An electron in a fourfold-symmetric island with 13 facets

In nm, the crystal is cut out by z ≥ 0, x + z ≤ 4, x + y + z ≤ 5 and x + y + 3z ≤ 10, with their images under x → −x, y → −y and x ↔ y. Bound the lowest eigenvalue λ of the continuum −∇² with hard walls, and the confinement energy 38.1λ/m meV for an effective mass of m = 0.1 electron masses.

Bounds are rounded outwards (lower ones down, upper ones up). Gaps, percentages and energies in meV come from the printed bounds.

facet | copies | corners | area | distance from (0, 0, 3/2) | copies×area/distance
z = 0 | 1 | (−4, −1, 0), (−1, −4, 0), (1, −4, 0), (4, −1, 0), (4, 1, 0), (1, 4, 0), (−1, 4, 0), (−4, 1, 0) | 46 | 3/2 | 92/3
x + z = 4 | 4 | (4, −1, 0), (4, 1, 0), (3/2, 1, 5/2), (1, 0, 3), (3/2, −1, 5/2) | 11√2/2 | 5√2/4 | 88/5
x + y + z = 5 | 4 | (4, 1, 0), (1, 4, 0), (1, 3/2, 5/2), (3/2, 1, 5/2) | 35√3/8 | 7√3/6 | 15
x + y + 3z = 10 | 4 | (0, 0, 10/3), (1, 0, 3), (3/2, 1, 5/2), (1, 3/2, 5/2), (0, 1, 3) | 13√11/24 | √11/2 | 13/3

The volume is 23 + 55/3 + 245/12 + 143/36 = 1183/18, and a ball of that volume has a lower level (Faber–Krahn), so λ ≥ 1.574. A trial state that is constant on scaled copies of the surface gives λ ≤ π²Σ(area/distance)/(3×volume) ≈ π²×67.600/(3×65.722), at most 3.384.

The section at height z has the area S = 46 − 20z + 2z² for 0 ≤ z ≤ 5/2, 56 − 24z + 2z² for 5/2 ≤ z ≤ 3 and 200 − 120z + 18z² for 3 ≤ z ≤ 10/3. By Faber–Krahn in the plane it costs at least V = (2.4048255…)²π/S, so the lowest level of −f″ + Vf is a lower bound. With each slab's least V, integrate −f″ + Vf = 1.91f downwards from f(10/3) = 0:

down to z | largest S | V ≥ | −f′/f
3.2 | 0.3200 | 56.7 | 9.79
3 | 2.000 | 9.08 | 3.98
2.8 | 4.480 | 4.05 | 2.48
2.6 | 7.120 | 2.55 | 1.75
2.4 | 9.520 | 1.90 | 1.29
2.2 | 11.68 | 1.55 | 0.969
2 | 14.00 | 1.29 | 0.706
1.8 | 16.48 | 1.10 | 0.474
1.6 | 19.12 | 0.950 | 0.255
1.4 | 21.92 | 0.828 | 0.034
1.2 | 24.88 | 0.730 | −0.204
1 | 28.00 | 0.648 | −0.481
0.8 | 31.28 | 0.580 | −0.834
0.6 | 34.72 | 0.523 | −1.34
0.4 | 38.32 | 0.474 | −2.26
0.2 | 42.08 | 0.431 | −4.74
0 | 46.00 | 0.394 | −156

With no node, λ ≥ 1.91. Among states even under x → −x and y → −y, Liu's Crouzeix–Raviart bound (9571 faces) puts the first two levels above 2.04 and 4.17. Given the second, Lehmann–Goerisch turns each Ritz upper bound into a lower one, here with polynomials on 75 tetrahedra:

degree | functions | lower | upper | gap/upper | time
2 | 82 | 2.17 | 2.34 | 7.3% | 20 ms
3 | 294 | 2.2578 | 2.2663 | 0.38% | 50 ms
4 | 720 | 2.2617 | 2.2631 | 0.062% | 0.1 s
6 | 2514 | 2.26243 | 2.26267 | 0.011% | 0.5 s

With 2.26243 ≤ λ ≤ 2.26267, the energy is 861.985 to 862.078 meV, of which Faber–Krahn proves 70% and the slices 84%. The lowest level that is odd under x → −x lies in [3.7660, 3.7698], by the same method, so it is 572.7 to 574.4 meV higher.